Free energy of the spin-½ XY antiferromagnet in a field on the square lattice with two types of bond at T = 2

The infinite square lattice has sites A and B in each cell (x,y). With a bare letter meaning cell 0, the bonds of type 1 are the translates of A–A(0,1) and A–B; those of type 2 are the translates of A–B(−1,0) and B–B(0,1). Each site has Pauli matrices X, Y, Z, and H is the sum of XᵢXⱼ + YᵢYⱼ over bonds of type 1, (1/4) XᵢXⱼ + (1/4) YᵢYⱼ over bonds of type 2 and −2 Zᵢ over sites. Bound f = −T ln tr e^(−H/T) per site.

Bounds are rounded outwards (lower ones down, upper ones up). Gaps and their scale Δ come from the printed numbers, and Δ is rounded up.

Cover the lattice with copies of a tile of N sites. The product of their Gibbs states gives Nf ≤ −T ln tr e^(−H_tile/T) + ⟨cut bonds⟩ (Gibbs–Bogoliubov).

The tile 1 = A, 2 = B has these levels, with Sᶻ = ΣZᵢ/2.
Sᶻ = 0: on ↑↓, ↓↑, [0, 2; 2, 0] gives −2, 2
Sᶻ = ±1: 0
These are without the field, which adds −4 Sᶻ.
The trace is e^(2) + e^(1) + e^(−1) + e^(−2) ≈ 10.611, and the cut bonds average zero, so f ≤ −2.3618.

The tile 1 = A(0,−1), 2 = B(0,−1), 3 = A, 4 = B, repeated by (1,0) and (0,2), has these levels.
Sᶻ = 0: on ↑↑↓↓, ↑↓↑↓, ↑↓↓↑, ↓↑↑↓, ↓↑↓↑, ↓↓↑↑, [0, 0, 1/2, 2, 0, 0; 0, 0, 2, 2, 0, 0; 1/2, 2, 0, 0, 2, 2; 2, 2, 0, 0, 2, 1/2; 0, 0, 2, 2, 0, 0; 0, 0, 2, 1/2, 0, 0] gives −√89/2, −3/2, 0 (×2), 3/2, √89/2
Sᶻ = ±1: on ↑↑↑↓, ↑↑↓↑, ↑↓↑↑, ↓↑↑↑, [0, 2, 1/2, 0; 2, 0, 0, 2; 1/2, 0, 0, 2; 0, 2, 2, 0] gives (−5 − √73)/4, (5 − √73)/4, (−5 + √73)/4, (5 + √73)/4
Sᶻ = ±2: 0
These are without the field, which adds −4 Sᶻ.
The trace is e^(4) + e^(3.69) + e^(2.44) + e^(2.36) + e^(1.56) + … ≈ 128.7, so f ≤ −2.4287.

These are the bounds from the tiles found to keep the most squared coupling, with times that leave out that search.
N | bonds kept | f ≤ | time
2 | 1 of 4 | −2.3618 | <0.01 s
4 | 4 of 8 | −2.4287 | <0.01 s
6 | 7 of 12 | −2.4520 | 0.01 s
8 | 10 of 16 | −2.4635 | 0.02 s
10 | 13 of 20 | −2.4704 | 0.1 s
12 | 16 of 24 | −2.4750 | 1 s

Now order the sites by y, then x, then letter. Give each a shield, a few earlier sites, and let h be its bonds to earlier sites plus its field. By strong subadditivity, f is at least the mean over sites of ⟨h⟩ − T[S(site and shield) − S(shield)]. Each term alone is at least −T ln λmax(R), where R is e^(−h/T) traced over the site.
A has the earlier neighbours B(−1,0), A(0,−1), and R has eigenvalues 3.397, 3.558, 3.970, 4.131. Its shield then grows by B(0,−1), A(1,−1), A(−1,0).
B has the earlier neighbours A, B(0,−1), and R has eigenvalues 3.397, 3.558, 3.970, 4.131. Its shield then grows by A(1,−1), B(1,−1), A(2,−1).
So −ln(4.131 × 4.131) gives f ≥ −2.84. The Markov entropy decomposition instead minimizes that mean over density matrices that agree wherever their images under H's symmetries overlap, with shields grown to k sites. Its gap to the best tiling's f ≤ −2.4750 is given relative to Δ = 1.14, the most that the best lower bound lets f lie below −T ln 2.
k | unknown averages | f ≥ | gap/Δ | time
2 | 22 | −2.5633 | 7.7% | 0.09 s
3 | 72 | −2.5301 | 4.8% | 0.1 s
4 | 270 | −2.5260 | 4.5% | 0.3 s
5 | 942 | −2.5246 | 4.4% | 4 s

These are some uncertified averages in the density matrices that attain those bounds, with a dash where none of them holds the sites.
average | k = 2 | k = 3 | k = 5
⟨XX⟩ on A, A(0,1) | −0.319 | −0.306 | −0.299
⟨XX⟩ on A, B | −0.280 | −0.266 | −0.265
⟨XX⟩ on A, B(−1,0) | −0.206 | −0.117 | −0.078
⟨XX⟩ on B, B(0,1) | −0.188 | −0.116 | −0.110
⟨Z⟩ on A | 0.515 | 0.529 | 0.534
⟨Z⟩ on B | 0.651 | 0.663 | 0.664
⟨XX⟩ on A, B(0,−1) | 0.321 | 0.155 | 0.140
⟨XX⟩ on B(−1,0), A(0,−1) | 0.313 | 0.124 | 0.045
⟨XX⟩ on B(−1,0), B(0,−1) | – | −0.171 | −0.028

For comparison, the high-temperature series −T ln 2 − (49/16)T⁻¹ + (2323/384)T⁻³ is no bound. It is set beside the bounds on f here.
T | k = 3 ≥ | tiles ≤ | series
8 | −5.918 | −5.902 | −5.916
4 | −3.468 | −3.437 | −3.444
2 | −2.531 | −2.475 | −2.161
1 | −2.270 | −2.176 | 2.294
1/2 | −2.231 | −2.091 | 41.924